# Bounds from the two-particle reduced Hamiltonian: one C–Se σ bond and one unpaired electron of the radical cation of methaneselenol

CH₄Se⁺, the radical cation of methaneselenol (SMILES C[SeH]). Bond lengths in Å: C–Se 1.92. We keep 3 electrons in 3 localized ROHF/def2-SVP orbitals of the doublet, and freeze the other 40. Filled in the mean field: 1 = σ(C–Se). Half filled: 2 = p(Se). Empty: 3 = σ*(C–Se).

H = Σ h_pq E_pq + ½ Σ (pq|rs) (E_pq E_rs − δ_qr E_ps), where E_pq = a†_p↑ a_q↑ + a†_p↓ a_q↓. It is defined by these rounded integrals, in units of 10 millihartree, with h_pq = h_qp and (pq|rs) = (qp|rs) = (rs|pq). Any others are zero.
h11 = −186, h22 = −140, h33 = −114, h13 = 2
(11|11) = 57, (11|22) = 37, (11|33) = 49, (22|22) = 43, (22|33) = 33, (33|33) = 48
(12|12) = 2, (13|13) = 12, (23|23) = 2
(11|13) = 4, (22|13) = −6, (33|13) = 7
(12|23) = −2

Proved bounds are rounded outwards, and the gaps between them come from the printed numbers. Means, estimates and other approximate numbers below are rounded one at a time, so a list of them can miss its exact total in the last digit, and one that shows as zero may just be small. The bounds and gains that are used to compare choices come from unrounded coefficients, so a proof with rounded ones can differ from them. Choices that are combined are tuned again together, so their gains do not simply add.

The aim is to bound the lowest energy E of 3 electrons from below, with a proof that diagonalizes only a two-particle matrix.

## A trial state

H is small enough to diagonalize numerically, so we use the ground state and its energy to choose a short trial state, allowing up to nine configurations and 36 determinants in all. For an upper bound, mix these configurations, where |2↑0⟩ means a†_1↑ a†_1↓ a†_2↑ acting on the vacuum, and so on:
φ1 = |2↑0⟩
φ2 = |0↑2⟩
The determinant |2↑0⟩ has the energy −2·186 − 140 + 57 + 2·37 − 2 = −383. By the Slater–Condon rules, the lower triangle of ⟨φi|H + 383|φj⟩ is
φ1: 0
φ2: 12, 127
Take ψ = 10 φ1 − φ2. Then ⟨ψ|H + 383|ψ⟩ = −113 and ⟨ψ|ψ⟩ = 101, so E ≤ −383 − 113/101 ≤ −384.11.

## Putting every pair in the lowest pair state

Each of N particles belongs to N − 1 pairs, so H is the sum over all pairs of M/(N − 1), where M = h(1) + h(2) + (N − 1) v(1, 2) is Coleman's reduced Hamiltonian for two particles, and v is the repulsion. If M's lowest eigenvalue is m, then M − m is a sum of projectors on pair states, each of which contributes the square of an operator that removes a pair. There are N(N − 1)/2 pairs, so E ≥ N m/2.

Write s12 for the singlet pair state of orbitals 1 and 2, t12 for their triplets, and so on. The diagonal of M is 2 h_pp + (N − 1)(pp|pp) for s_pp, and h_pp + h_qq + (N − 1)((pp|qq) ± (pq|pq)) for s_pq and t_pq. All eigenvalues below include the off-diagonal elements too, and were bounded in exact arithmetic.

With N = 3 electrons, the diagonal is
s11 −258, s12 −248, s13 −178, s22 −194, s23 −184, s33 −132
t12 −256, t13 −226, t23 −192
Its lowest singlet and triplet eigenvalues are at least −263.84 and −256.56, so E ≥ −1.5·263.84 = −395.76.

The same can be done with the 3 holes. The completely filled state has the energy −288. Holes repel each other as electrons do, and their one-particle matrix is minus the Fock matrix of that state, h′_pq = −h_pq − Σ_r (2 (pq|rr) − (pr|rq)):
h′11 = −29, h′22 = −39, h′33 = −84, h′13 = −3

With N = 3 holes, the diagonal is
s11 56, s12 10, s13 9, s22 8, s23 −53, s33 −72
t12 2, t13 −39, t23 −61
Its lowest singlet and triplet eigenvalues are at least −78.82 and −62.87, so E ≥ −288 − 1.5·78.82 = −406.23.

Electrons do better, so go on with electrons. The bound is still about 11.7 below the upper bound.

## Limits on how the pairs can be distributed

From now on let s12 and t12 also stand for the mean numbers of electron pairs in those states, and n1 for the mean number of electrons in orbital 1. Counting pairs gives 2 n1 = 2 s11 + Σ_q (s1q + t1q), over q ≠ 1. The bound lets all 3 pairs sit in one state, which fermions can't do. None of these quantities can be negative:
- 1.5 − Σ s, summed over all singlet states, which is half the excess of the total spin squared over its least value.
- 1 − n_p + s_pp, 2 − n_p − n_q + 2 s_pq and 6 − 3 n_p − 3 n_q + 2 t_pq, from squaring the operators that add a pair of electrons (the Q condition).
- n_p − 2 s_pp, n_p + s_pq − t_pq and 3 n_p − 3 s_pq − t_pq, from squaring the operators that flip a spin in p, or move a particle from p to q without or with a spin matrix (the G condition).
Subtracting any positive multiples of them from H only lowers it, and changes only the diagonal of M and a constant. Subtracting x s_pq or x t_pq lowers that element by 2x, and subtracting x n_p lowers each element by x for each of its particles in p.

Optimizing all 25 quantities together shows that they could raise the bound to about −387.07 (computed, not proved), and we look for a short proof that comes close to that. We add a few quantities at a time, and stop when the rest would close little of the gap to the upper bound.

## Round 1

The bound so far would be reached by about these numbers of pairs, after sharing out any under 0.1 among the rest:
s11 = 3
They imply n ≈ (3.00, 0.00, 0.00), against (1.98, 1.00, 0.02) in ψ. That puts more than two electrons in orbital 1. By itself a quantity can help only if it is negative for these numbers, and it can be used most heavily if it is nearly zero in ψ. Each table has a selection of the quantities not yet subtracted. Of those that are clearly negative, it has up to seven that are most negative compared with their effect on M, and any with Σ s. Of those that are clearly positive, it has the one that is smallest in ψ. The last column is what each quantity would add alone, with the best multiples (computed, not proved).

| quantity | for these numbers | in ψ | gain |
| --- | --- | --- | --- |
| 1.5 − Σ s | −1.50 | 0.00 | 5.5 |
| n1 − 2 s11 | −3.00 | 0.00 | 7.2 |
| 1 − n2 + s22 | 1.00 | 0.00 | 0.0 |
| 2 − n1 − n2 + 2 s12 | −1.00 | 0.01 | 3.0 |
| 6 − 3 n1 − 3 n2 + 2 t12 | −3.00 | 0.03 | 5.2 |
| 2 − n1 − n3 + 2 s13 | −1.00 | 0.00 | 6.8 |
| 6 − 3 n1 − 3 n3 + 2 t13 | −3.00 | 0.00 | 7.2 |

Optimizing these together, and leaving out those that add little, leads us to subtract
3.8(1.5 − Σ s) + 3.4(2 − n1 − n2 + 2 s12)

This leaves the constant 12.5 to pay, and the diagonal of M becomes
s11 −243.6, s12 −247.2, s13 −167, s22 −179.6, s23 −173, s33 −124.4
t12 −249.2, t13 −222.6, t23 −188.6
Its lowest singlet and triplet eigenvalues are at least −249.76 and −249.79, so E ≥ −1.5·249.79 − 12.5 = −387.185.

## Where the slack is

As we saw, all the quantities together give about −387.07. They only change the diagonal of M. The full D, Q and G conditions, whose squares also mix different orbitals, would give about −384.31 with the same limit on the spin (both computed, not proved).

The lower bound is at most 3.08 below the upper bound. Evaluating each nonnegative part in ψ shows where that slack lies.

| part | slack |
| --- | --- |
| 3.8(1.5 − Σ s) | 0.00 |
| 3.4(2 − n1 − n2 + 2 s12) | 0.03 |
| the pairs above the lowest eigenvalue of M | 3.03 |
| rounding of the total and of the rows above | 0.02 |

## Result

So, rounding outwards, −387.19 ≤ E ≤ −384.11 is proved for this Hamiltonian. The window is 3.08 wide (about 31 millihartree). Diagonalizing in floating point gives E ≈ −384.27, which isn't part of the proof.